CO¹³⁺ at a bond length of 0.15 in a magnetic field of 100: a lower bound from the local energy, built term by term

An electron moves around two fixed nuclei on the z axis: A, of charge 8, at z = −0.075, and B, of charge 6, at z = 0.075. Its distances are a from A, b from B and ρ from the axis. A magnetic field of strength 100 is parallel to z. In the symmetric gauge, and with spin left out, it adds 100²/8 times the squared distance from the axis. E is the lowest level with angular momentum 0 about the z axis. In atomic units, without the constant Coulomb energy between A and B,
  H = −∇²/2 + V, with V = −8/a − 6/b + 1250ρ².
A large variational calculation gives E ≈ −54.4726 (computed), and the continuum starts at 50. The task is to prove a lower bound without a basis set.

Use the prolate spheroidal coordinates λ = 20(a + b)/3 and μ = 20(a − b)/3, and let p = λ² − μ², so that λ ≥ 1, −1 ≤ μ ≤ 1 and V = 225(1 − μ²)(λ² − 1)/32 − 560λ/(3p) + 80μ/(3p). The lowest state is unique and has no nodes, so it is a function of λ and μ. With Δ = ∇²,
  |∇λ|² = 1600(λ² − 1)/(9p), |∇μ|² = 1600(1 − μ²)/(9p), ∇λ·∇μ = 0, Δλ = 3200λ/(9p), Δμ = −3200μ/(9p).

The local energy of φ = exp(−S) is
  W = Hφ/φ = V + ΔS/2 − |∇S|²/2.
For any state ψ of this form, integration by parts gives ⟨ψ|H − W|ψ⟩ = ∫|∇ψ − ψ∇φ/φ|²/2 ≥ 0, so E ≥ inf W (Barta's inequality). Here S must be finite inside the region. It may have cusps, but no kink across a surface, which would add a delta function to W. W is concave in the coefficients of S, so optimizing them is a convex problem with one constraint for each configuration, and only a few constraints are active. Adding a multiple of f to S changes W at the rate Δf/2 − ∇S·∇f. It can raise the best bound by at most its coefficient times the sum of these rates, weighted by the active constraints' Lagrange multipliers. Limits are for ε → 0⁺. Where W diverges, the constraint is that its leading coefficient is not negative, and the rates are those of that coefficient. The rates use the printed coefficients. Multipliers and optimized values are only computed. The multipliers add up to 1, apart from those where W diverges, and negligible ones are left out. “Proved” means that W ≥ the bound, with its denominators cleared, was verified rigorously for all configurations by Bernstein subdivision. Proved bounds are rounded down, and the gaps and their percentages come from the bounds and E as printed.

Start with S = αλ + βμ, for which
  W = −800α²(λ² − 1)/(9p) − 800β²(1 − μ²)/(9p) + 225(1 − μ²)(λ² − 1)/32 + 80(20α − 21)λ/(9p) + 80(3 − 20β)μ/(9p).
With β = 0.15 and α = 1.05, E ≥ −98 is proved, which leaves a gap of 44 to the computed E.
At the optimum, the active constraints are:
  (1) λ = 3, μ = 1 (on the axis, 0.15 from B): W = −800α²/9 + 200α/3 − 200β/9 − 200/3, multiplier 1
  (2) λ = 1, μ = ε − 1 (at A): εW → 800α/9 + 800β/9 − 320/3, multiplier 0.8
  (3) λ = 1 + ε, μ = 1 (at B): εW → 800α/9 − 800β/9 − 80, multiplier 0.55
Constraint (1) lies on μ = 1, where
  W = −800α²/9 + 80(3 − 20β)/(9(λ² − 1)) + 80(20α − 21)λ/(9(λ² − 1)).

Each new term comes from a scan of simple ones, with constants sized from the variational wave function. Every candidate in turn is added, with all the coefficients roughly optimized, and one is picked by how much of the gap it closes, with a penalty for a long Δf. The other candidates shown are sampled afterwards, favouring those that gain, but leaving out any that beat it or nearly tie. Pairs of the candidates shown are tried too, though some may be skipped. A pair is kept only if it looks clearly better than those tried that include the term picked and have no tiny coefficient. The search also tries dropping a term that it added earlier, or changing any constant in it. These tries are reported only when they are adopted.

Round 1. About 80 candidates are tried for a term γf, including these:
  f = μ²/(5 + λ), Δf = (3200(1 − 3μ²)/(5 + λ) − 3200λμ²/(5 + λ)² + 3200μ²(λ² − 1)/(5 + λ)³)/(9p).
  f = μ/λ², Δf = −3200μ/(3λ⁴p).
  f = ln(10 + λ²), Δf = (3200(3λ² − 1)/(10 + λ²) + 6400(λ² − λ⁴)/(10 + λ²)²)/(9p).
  f = λμ², Δf = 3200(λ − 2λμ²)/(9p).
  f = ln(3 − μ²), Δf = (3200(3μ² − 1)/(3 − μ²) + 6400(μ⁴ − μ²)/(3 − μ²)²)/(9p).
With all the coefficients optimized again:
  f | rates at (1), (2), (3) | weighted sum | best γ | bound
  μ²/(5 + λ) | −3.3, −32, −32 | −47 | −0.97 | −72
  μ/λ² | 13, 270, −270 | 81 | no gain (meaning under about 1% of what is left to gain)
  ln(10 + λ²) | −37, 16, 16 | −15 | no gain
  λμ² | −250, −89, −89 | −370 | −0.12 | −65
  ln(3 − μ²) | 22, 89, 89 | 140 | 0.41 | −70
Keep λμ², so that S = αλ + βμ + γλμ².
With γ = −0.11, β = 0.17 and α = 0.96, E ≥ −64.9 is proved, which leaves a gap of 10.
At the optimum, the active constraints are:
  (1) λ = 1.68, μ = −0.57 (0.083 from A): multiplier 0.89
  (2) λ = 500, μ = 1 (on the axis, 37 from B): multiplier 0.11
  (3) λ = 1 + ε, μ = 1 (at B): εW → 800α/9 − 800β/9 − 800γ/9 − 80, multiplier 0.21

Round 2. About 70 candidates are tried for a term δf, including these:
  f = (1 − μ²)(λ² − 1)/λ², Δf = 3200(3/λ⁴ − 3μ²/λ⁴ − 1 − 2μ²/λ² + 3μ²)/(9p).
  f = μ/(0.5 + λ), Δf = (−3200μ/(0.5 + λ) − 3200λμ/(0.5 + λ)² + 3200μ(λ² − 1)/(0.5 + λ)³)/(9p).
  f = μ²/(5 + λ).
  f = λ(1 − μ²)(λ² − 1)/(5 + λ), Δf = (−3200(3λ − 5λ³ − λμ² + 3λ³μ²)/(5 + λ) − 3200(1 − 5λ² − μ² + 4λ⁴ + 5λ²μ² − 4λ⁴μ²)/(5 + λ)² + 3200(λ − 2λ³ − λμ² + λ⁵ + 2λ³μ² − λ⁵μ²)/(5 + λ)³)/(9p).
With all the coefficients optimized again:
  f | rates at (1), (2), (3) | weighted sum | best δ | bound
  (1 − μ²)(λ² − 1)/λ² | −48, 0.0014, 0 | −43 | −0.062 | −62.8
  μ/(0.5 + λ) | 3.0, 0.00060, −99 | −18 | −0.082 | −64.4
  μ²/(5 + λ) | 3.5, 0.00059, −32 | −3.6 | −0.052 | −64.5
  λ(1 − μ²)(λ² − 1)/(5 + λ) | 42, 350, 0 | 76 | 0.11 | −61.5
Keep λ(1 − μ²)(λ² − 1)/(5 + λ), so that S = αλ + βμ + γλμ² + δλ(1 − μ²)(λ² − 1)/(5 + λ).
With δ = 0.1, γ = −0.1, β = 0.15 and α = 0.95, E ≥ −61.7 is proved, which leaves a gap of 7.2.
At the optimum, the active constraints are:
  (1) λ = 1.93, μ = −0.51 (0.11 from A): multiplier 1
  (2) λ = 1 + ε, μ = 1 (at B): εW → 800α/9 − 800β/9 − 800γ/9 − 80, multiplier 0.3
  (3) λ = 1, μ = ε − 1 (at A): εW → 800α/9 + 800β/9 − 800γ/9 − 320/3, multiplier 0.2

Round 3. About 70 candidates are tried for a term ηf, including these:
  f = (1 − μ²)(λ² − 1)/(0.5 + λ), Δf = (6400(λ² − μ²)/(0.5 + λ) + 9600(λ − λ³ − λμ² + λ³μ²)/(0.5 + λ)² + 3200(1 − 2λ² − μ² + λ⁴ + 2λ²μ² − λ⁴μ²)/(0.5 + λ)³)/(9p).
  f = ln(2 + λ²), Δf = (3200(3λ² − 1)/(2 + λ²) + 6400(λ² − λ⁴)/(2 + λ²)²)/(9p).
  f = 1/λ, Δf = −3200/(9λ³p).
  f = (1 − μ²)(λ² − 1)/(2 + λ)², Δf = (6400(λ² − μ²)/(2 + λ)² + 19200(λ − λ³ − λμ² + λ³μ²)/(2 + λ)³ + 9600(1 − 2λ² − μ² + λ⁴ + 2λ²μ² − λ⁴μ²)/(2 + λ)⁴)/(9p).
With all the coefficients optimized again:
  f | rates at (1), (2), (3) | weighted sum | best η | bound
  (1 − μ²)(λ² − 1)/(0.5 + λ) | −73, 0, 0 | −73 | −0.11 | −57.7
  ln(2 + λ²) | −37, 59, 59 | −7.5 | −0.31 | −59.5
  1/λ | 31, −89, −89 | −14 | −0.035 | −61.3
  (1 − μ²)(λ² − 1)/(2 + λ)² | −13, 0, 0 | −13 | −0.60 | −57.3
Keep (1 − μ²)(λ² − 1)/(2 + λ)², so that S = αλ + βμ + γλμ² + δλ(1 − μ²)(λ² − 1)/(5 + λ) + η(1 − μ²)(λ² − 1)/(2 + λ)².
With η = −0.6, δ = 0.126, γ = −0.148, β = 0.187 and α = 0.986, E ≥ −57.4 is proved, which leaves a gap of 2.9.
At the optimum, the active constraints are:
  (1) λ = 1.74, μ = −0.62 (0.084 from A): multiplier 0.73
  (2) λ = 1.56, μ = 0.89 (0.050 from B): multiplier 0.16
  (3) λ = 1, μ = −0.16 (between A and B, 0.063 from A): multiplier 0.07
  (4) λ = 4.2, μ = −0.2 (0.30 from A): multiplier 0.04
Constraint (3) lies on λ = 1, where
  W = 1600γ/9 + 1600δ/27 + 3200η/81 + 80(20α − 21)/(9(1 − μ²)) + 80(3 − 20β)μ/(9(1 − μ²)) − 1600γμ²/(9(1 − μ²)) − 800(β + 2γμ)²/9.

Round 4. About 60 candidates are tried for a term ζf, including these:
  f = μ³/λ, Δf = 3200(3μ/λ − μ³/λ³ − 6μ³/λ)/(9p).
  f = (1 − μ²)(λ² − 1)/λ².
  f = ln(2 + μ), Δf = (1600(μ² − 1)/(2 + μ)² − 3200μ/(2 + μ))/(9p).
  f = ln(5 + λ), Δf = (3200λ/(5 + λ) − 1600(λ² − 1)/(5 + λ)²)/(9p).
  f = μ/(0.5 + λ).
  f = λμ⁴, Δf = 3200λ(2μ² − 3μ⁴)/(3p).
  f = 1/λ², Δf = 3200(1/λ² − 3/λ⁴)/(9p).
With all the coefficients optimized again:
  f | rates at (1), (2), (3), (4) | weighted sum | best ζ | bound
  μ³/λ | −37, −83, −86, −1.6 | −46 | −0.024 | −56.80
  (1 − μ²)(λ² − 1)/λ² | −40, 71, 360, −18 | 6.6 | no gain
  ln(2 + μ) | 4.9, −33, −33, −4.2 | −4.2 | −0.26 | −56.44
  ln(5 + λ) | −3.4, 3.4, 30, −24 | −0.80 | −1.3 | −56.56
  μ/(0.5 + λ) | 0.62, −36, 4.7, −3.3 | −5.1 | −0.044 | −57.22
  λμ⁴ | 130, −220, 28, 10 | 62 | 0.011 | −57.13
  1/λ² | 50, 61, −360, 7.4 | 21 | 0.010 | −57.22
Keep ln(2 + μ), so that S = αλ + βμ + γλμ² + δλ(1 − μ²)(λ² − 1)/(5 + λ) + η(1 − μ²)(λ² − 1)/(2 + λ)² + ζ ln(2 + μ).
With ζ = −0.26, η = −0.67, δ = 0.121, γ = −0.177, β = 0.312 and α = 1.003, E ≥ −56.48 is proved, which leaves a gap of 2.0.
At the optimum, the active constraints are:
  (1) λ = 1.85, μ = −0.63 (0.092 from A): multiplier 0.57
  (2) λ = 1.46, μ = 0.7 (0.057 from B): multiplier 0.2
  (3) λ = 1, μ = 0.1 (between A and B, 0.068 from B): multiplier 0.09
  (4) λ = 3.25, μ = −0.27 (0.22 from A): multiplier 0.09
  (5) λ = 1.45, μ = −1 (on the axis, 0.034 from A): multiplier 0.05
Constraint (5) lies on μ = −1, where
  W = −800(α + γ)²/9 + 3200η/(9(2 + λ)²) + 3200δλ/(9(5 + λ)) + 80(20β + 20ζ − 3)/(9(λ² − 1)) + 80(20α − 20γ − 21)λ/(9(λ² − 1)).

Round 5. About 55 candidates are tried for a term κf, including these:
  f = 1/(0.5 + λ − μ), Δf = −12800/(9(1 + 2λ − 2μ)³(λ − μ)).
  f = 1/λ.
  f = μ⁴/λ, Δf = 3200(6μ²/λ − μ⁴/λ³ − 10μ⁴/λ)/(9p).
  f = ln(1.3 + μ), Δf = (1600(μ² − 1)/(1.3 + μ)² − 3200μ/(1.3 + μ))/(9p).
  f = ln(5 + λ).
  f = ln(λ² + μ²), Δf = 3200(2 + λ² + μ²)/(9(λ² + μ²)²).
  f = μ⁴/λ², Δf = 3200(2μ²/λ² − μ⁴/λ⁴ − 3μ⁴/λ²)/(3p).
With all the coefficients optimized again:
  f | rates at (1), (2), (3), (4), (5) | weighted sum | best κ | bound
  1/(0.5 + λ − μ) | 12, 15, −50, 12, 15 | 7.2 | 0.0066 | −56.40
  1/λ | 31, 17, −180, 19, 17 | 7.4 | 0.018 | −56.36
  μ⁴/λ | 40, 49, 10, 2.3, −430 | 12 | 0.0040 | −56.41
  ln(1.3 + μ) | −10, −42, −78, −12, 540 | 4.8 | 0.013 | −56.41
  ln(5 + λ) | −5.55, 5.92, 29.9, −19.9, 11.3 | −0.51 | −1.3 | −55.90
  ln(λ² + μ²) | −55, −0.42, 520, −110, −43 | 3.3 | no gain
  μ⁴/λ² | 26, 43, 10, 0.76, −240 | 12 | 0.0058 | −56.39
Keep ln(5 + λ), so that S = αλ + βμ + γλμ² + δλ(1 − μ²)(λ² − 1)/(5 + λ) + η(1 − μ²)(λ² − 1)/(2 + λ)² + ζ ln(2 + μ) + κ ln(5 + λ).
With κ = −1.3, ζ = −0.18, η = −0.52, δ = 0.108, γ = −0.156, β = 0.265 and α = 1.1803, E ≥ −55.96 is proved, which leaves a gap of 1.5.
At the optimum, the active constraints are:
  (1) λ = 2.37, μ = −0.59 (0.13 from A): multiplier 0.516
  (2) λ = 1.66, μ = −0.69 (0.073 from A): multiplier 0.24
  (3) λ = 1, μ = 0.05 (between A and B, 0.071 from B): multiplier 0.11
  (4) λ = 1.22, μ = 0.75 (0.035 from B): multiplier 0.11
  (5) λ = 1.22, μ = −1 (on the axis, 0.017 from A): multiplier 0.02
  (6) λ = 3000, μ = 1 (on the axis, 220 from B): multiplier 0.004

Round 6. About 50 candidates are tried for a term νf, including these:
  f = ln(0.5 + λ), Δf = (3200λ/(0.5 + λ) − 1600(λ² − 1)/(0.5 + λ)²)/(9p).
  f = μ/λ, Δf = −3200(μ/λ³ + μ/λ)/(9p).
  f = 1/(5 + λ − μ), Δf = −16000/(9(5 + λ − μ)³(λ − μ)).
  f = μ²(1 − μ²)(λ² − 1), Δf = −3200(1 − λ² − 8μ² + 6λ²μ² + 9μ⁴ − 7λ²μ⁴)/(9p).
  f = (1 − μ²)(λ² − 1)/(0.5 + λ)², Δf = (6400(λ² − μ²)/(0.5 + λ)² + 19200(λ − λ³ − λμ² + λ³μ²)/(0.5 + λ)³ + 9600(1 − 2λ² − μ² + λ⁴ + 2λ²μ² − λ⁴μ²)/(0.5 + λ)⁴)/(9p).
With all the coefficients optimized again:
  f | rates at (1), (2), (3), (4), (5), (6) | weighted sum | best ν | bound
  ln(0.5 + λ) | −38, −13, 120, 73, 140, −0.061 | 1.3 | no gain
  μ/λ | −13, 1.4, −47, −150, 400, 0.000020 | −20 | −0.0063 | −55.85
  1/(5 + λ − μ) | 1.75, 1.04, −5.25, −8.67, 1.72, 0.0000202 | −0.34 | −1.1 | −55.73
  μ²(1 − μ²)(λ² − 1) | −170, −100, 0.89, 30, 360, 360 | −100 | −0.0049 | −55.60
  (1 − μ²)(λ² − 1)/(0.5 + λ)² | −26, −11, 160, 44, 120, 0.000039 | 8.8 | 0.028 | −55.78
Keep μ²(1 − μ²)(λ² − 1), so that S = αλ + βμ + γλμ² + δλ(1 − μ²)(λ² − 1)/(5 + λ) + η(1 − μ²)(λ² − 1)/(2 + λ)² + ζ ln(2 + μ) + κ ln(5 + λ) + νμ²(1 − μ²)(λ² − 1).
With ν = −0.005, κ = −1.2, ζ = −0.16, η = −0.53, δ = 0.107, γ = −0.155, β = 0.257 and α = 1.17, E ≥ −55.64 is proved, which leaves a gap of 1.2.

In all, S = 1.17λ + 0.257μ − 0.155λμ² + 0.107λ(1 − μ²)(λ² − 1)/(5 + λ) − 0.53(1 − μ²)(λ² − 1)/(2 + λ)² − 0.16 ln(2 + μ) − 1.2 ln(5 + λ) − 0.005μ²(1 − μ²)(λ² − 1)
gives E ≥ −55.64. The gap is 2.7% of the first one, and 1.1% of the binding energy. Optimized, all the terms give −55.60, and leaving out one that was added earlier would give:
  without λμ²: −62.3
  without λ(1 − μ²)(λ² − 1)/(5 + λ): −62.3
  without (1 − μ²)(λ² − 1)/(2 + λ)²: −59.4
  without ln(2 + μ): −56.35
  without ln(5 + λ): −56.29